Casimir bounds for spins 1/2 on a triangulated polyhedron with 15 vertices

All 15 sites have spin s = 1/2. H = Σ J Sᵢ·Sⱼ over 39 bonds:
J = 2 on 1–5, 1–6, 2–4, 2–5, 3–4, 3–6, 7–8, 7–9, 8–9, 10–11, 10–12, 11–14, 12–13, 13–15, 14–15
J = 1 on 1–2, 1–3, 2–3, 4–5, 4–6, 4–7, 4–8, 5–6, 5–8, 5–9, 6–7, 6–9, 7–13, 7–14, 8–10, 8–14, 9–10, 9–13, 10–13, 10–14, 11–12, 11–15, 12–15, 13–14
Bound E₀, the lowest of its 32,768 energies, by splitting H into solvable pieces.

Bounds are rounded outwards (lower ones down, upper ones up). Gaps, the slack and its shares come from the printed numbers.

If H is a sum of pieces, E₀ is at least the sum of their lowest eigenvalues. S(A) sums the spins on the sites A, so S(A)² = Σ s(s+1) + 2Σ Sᵢ·Sⱼ. Two such spins of sizes a and b, coupled to c (written a ⊗ b → c), have S(A)·S(B) = [c(c+1) − a(a+1) − b(b+1)]/2. Images are under the 12 symmetries generated by (2 3)(5 6)(7 8)(10 13)(11 15), (1 3 2)(4 5 6)(7 8 9)(10 13 14)(11 12 15) and (1 11)(2 12)(3 15)(4 13)(5 10)(6 14)(8 9).

Minimizing each bond, E₀ ≥ −24×(1/2)×(1/2 + 1) − 15×2×(1/2)×(1/2 + 1) = −40.5. That would need S₄·S(2,3,5,6,7,8) = −6×0.75 = −4.5, below its minimum −2.

A star is a site with some of its neighbours. A linear program shares the couplings among stars:
  0.5 S₄·S(2,3,5,8) ≥ −0.5×(1/2)×(2 + 1) = −0.75 [12 images]
  0.5 S₇·S(4,8,9,13) ≥ −0.5×(1/2)×(2 + 1) = −0.75 [6 images]
  0.5 S₁·S(2,5,6) ≥ −0.5×(1/2)×(3/2 + 1) = −0.625 [12 images]
Pairs in several pieces get their full J: 2×0.5 = 1 on 1–2, 4–5, 4–7; 4×0.5 = 2 on 1–5, 7–8 (and pairs equivalent by symmetry). So E₀ ≥ −12×0.75 − 6×0.75 − 12×0.625 = −21. No weights do better: ⟨Sᵢ·Sⱼ⟩ = −0.25 on 1–2, 4–5, 4–7; −0.5 on 1–5, 7–8 (and images) obeys all such inequalities at this energy. But it makes S(7,8,9)² = 2.25 + 2×(−3×0.5) = −0.75, below its minimum 0.75.

Adding triangles:
  0.5 S(1,2,5)² ≥ 0.5×(1/2)×(3/2) = 0.375; likewise S(1,3,6)², S(2,3,4)², S(10,11,12)², S(11,14,15)² and S(12,13,15)²
  0.5 S(1,5,6)² ≥ 0.5×(1/2)×(3/2) = 0.375; likewise S(2,4,5)², S(3,4,6)², S(10,11,14)², S(10,12,13)² and S(13,14,15)²
  0.5 S(4,7,8)² ≥ 0.5×(1/2)×(3/2) = 0.375; likewise S(5,8,9)², S(6,7,9)², S(7,8,14)², S(7,9,13)² and S(8,9,10)²
Pairs in several pieces get their full J: 2×1 = 2 on 1–5, 7–8 (and pairs equivalent by symmetry). Subtract the squares' s(s+1) terms, 27×0.75 = 20.25. So E₀ ≥ 6×0.375 + 6×0.375 + 6×0.375 − 20.25 = −13.5. Bicliques such as S(1,4)·S(2,3,5,6) gain nothing.

S(A)², S(B)² and S(A)·S(B) commute, so mixed pieces are solvable too, bonded or not:
  (50/193) S₄·S(2,3,5,6,7,8) + (25/772) S(2,3,5,6,7,8)² is least at 1/2 ⊗ 2 → 3/2: (50/193)×(−3/2) + (25/772)×6 = −75/386 [6 images]
  −(5/193) S₄·S(1,5,6,9) + (5/772) S(1,5,6,9)² is least at 1/2 ⊗ 1 → 3/2: −(5/193)×(1/2) + (5/772)×2 = 0 [6 images]
  (70/193) S₄·S(2,3,7,8) + (35/772) S(2,3,7,8)² is least at 1/2 ⊗ 2 → 3/2: (70/193)×(−3/2) + (35/772)×6 = −105/386 [6 images]
  −(10/193) S(7,8)·S(1,2,5) + (5/386) S(7,8)² + (75/772) S(1,2,5)² is least at 1 ⊗ 1/2 → 3/2: −(10/193)×(1/2) + (5/386)×2 + (75/772)×(3/4) = 225/3088 [12 images]
  (68/193) S(7,8)·S(4,9,14) + (85/193) S(7,8)² is least at 1 ⊗ 3/2 → 1/2: (68/193)×(−5/2) + (85/193)×2 = 0 [3 images]
  (44/193) S(1,4)·S(2,5) − (5/193) S(1,4)² + (44/193) S(2,5)² is least at 1 ⊗ 1 → 0: (44/193)×(−2) − (5/193)×2 + (44/193)×2 = −10/193 [12 images]
  −(85/386) S₁·S₉ ≥ −(85/386)×(1/2)×(1/2) = −85/1544; likewise S₂·S₈, S₃·S₇, S₇·S₁₅, S₈·S₁₁ and S₉·S₁₂
Pairs in several pieces get their full J: 2×44/193 + 2×75/386 + 35/386 + 25/386 = 1 on 1–2; 2×25/386 − 5/193 − 2×10/193 = 0 on 1–4, 4–9; 88/193 + 70/193 + 50/193 + 2×44/193 + 2×75/386 + 25/386 + 5/386 = 2 on 1–5; 35/386 + 25/386 − 3×10/193 = 0 on 1–7; 2×35/386 + 2×25/386 + 5/386 − 2×10/193 − 85/386 = 0 on 1–9; 2×50/193 + 2×44/193 + 25/386 + 5/386 − 2×5/193 = 1 on 4–5; 70/193 + 68/193 + 50/193 + 25/386 + 5/386 − 10/193 = 1 on 4–7; 170/193 + 2×68/193 + 2×35/386 + 2×25/386 + 4×5/193 = 2 on 7–8 (and pairs equivalent by symmetry). Subtract the squares' s(s+1) terms, (2646/193)×(3/4) = 3969/386. So E₀ ≥ −6×75/386 − 6×105/386 + 12×225/3088 − 12×10/193 − 6×85/1544 − 3969/386 = −5079/386.

Any state's mean energy bounds E₀ from above. A collinear state with 2, 6, 8, 11, 13 down frustrates 13 bonds and gives −10×0.5 − 16×0.25 + 8×0.25 + 5×0.5 = −4.5. In a coupled state Sᵢ acts as gᵢS(A) (projection theorem), with g = 1 at first. Joining A to B adds the energy K times the product S(A)·S(B), where K = Σ J gᵢgⱼ over the bonds between them:
  Align S(8,9) to 1: g = 1/2, inner bonds 2×0.25 = 0.5.
  S₃ with S₆, 1/2 ⊗ 1/2 → 0: product (0 − 0.75 − 0.75)/2 = −0.75, K = 2, energy −1.5.
  S₇ with S(8,9), 1/2 ⊗ 1 → 1/2: product (0.75 − 0.75 − 2)/2 = −1, K = 2×2×(1/2) = 2, energy −2; g scales by (0.75 − 1)/0.75 = −1/3 and 4/3.
  S₁₄ with S₁₅, 1/2 ⊗ 1/2 → 0: product (0 − 0.75 − 0.75)/2 = −0.75, K = 2, energy −1.5.
  S₂ with S₄, 1/2 ⊗ 1/2 → 0: product (0 − 0.75 − 0.75)/2 = −0.75, K = 2, energy −1.5.
  S₁₂ with S₁₃, 1/2 ⊗ 1/2 → 0: product (0 − 0.75 − 0.75)/2 = −0.75, K = 2, energy −1.5.
  S₁ with S₅, 1/2 ⊗ 1/2 → 0: product (0 − 0.75 − 0.75)/2 = −0.75, K = 2, energy −1.5.
  S(7,8,9) with S₁₁, 1/2 ⊗ 1/2 → 1: product (2 − 0.75 − 0.75)/2 = 0.25, K = 0, energy 0; g scales by 1/2 and 1/2.
  S(7,8,9,11) with S₁₀, 1 ⊗ 1/2 → 1/2: product (0.75 − 2 − 0.75)/2 = −1, K = 2×1×(1/3) + 2×(1/2) = 5/3, energy −5/3.
So E₀ ≤ 0.5 − 5×1.5 − 2 − 5/3 = −32/3, with S = 1/2 carried by S(7…11).

method | certified E₀ | relative gap to −11.409
39 bonds | ≥ −40.500 | 255%
+ 579 stars | ≥ −21.000 | 84%
+ 29 triangles | ≥ −13.500 | 18%
+ 138 bicliques | ≥ −13.500 | 18%
51 pieces as above | ≥ −13.159 | 15%
best mixed pieces found on pairs, ≤ 6 connected sites, stars or bicliques (0.2 s) | ≥ −13.034 | 14%
SDP, ⟨O†O⟩ ≥ 0 for O linear in the spins (15 moments, <0.1 s) | ≥ −20.251 | 78%
SDP, O quadratic (401 moments, 0.6 s) | ≥ −11.984 | 5.0%
collinear | ≤ −4.500 | 61%
coupled | ≤ −10.666 | 6.5%
matrix-product state (70 multiplets kept, S = 1/2, 2 s) | ≤ −11.409 | 0

Uncertified ⟨Sᵢ·Sⱼ⟩, averaged over images, in the matrix-product state (coupled state in brackets): −0.011 (0.000) on 1–2, −0.344 (−0.354) on 1–5, −0.012 (0.000) on 4–5, −0.133 (−0.056) on 4–7, −0.238 (−0.250) on 7–8. The last split's slack, −11.409 + 13.159 = 1.75, divides among its pieces by how far their means in that state (from unrounded correlations) exceed their minima:
piece | mean | minimum | share with images
(44/193) S(1,4)·S(2,5) − (5/193) S(1,4)² + (44/193) S(2,5)² | −0.018 | −10/193 | 23%
(70/193) S₄·S(2,3,7,8) + (35/772) S(2,3,7,8)² | −0.213 | −105/386 | 20%
(68/193) S(7,8)·S(4,9,14) + (85/193) S(7,8)² | 0.096 | 0 | 16%
−(10/193) S(7,8)·S(1,2,5) + (5/386) S(7,8)² + (75/772) S(1,2,5)² | 0.094 | 225/3088 | 14%
(50/193) S₄·S(2,3,5,6,7,8) + (25/772) S(2,3,5,6,7,8)² | −0.155 | −75/386 | 13%
−(85/386) S₁·S₉ | −0.026 | −85/1544 | 10%
−(5/193) S₄·S(1,5,6,9) + (5/772) S(1,5,6,9)² | 0.0056 | 0 | 2%
Rounding makes the shares total 98%.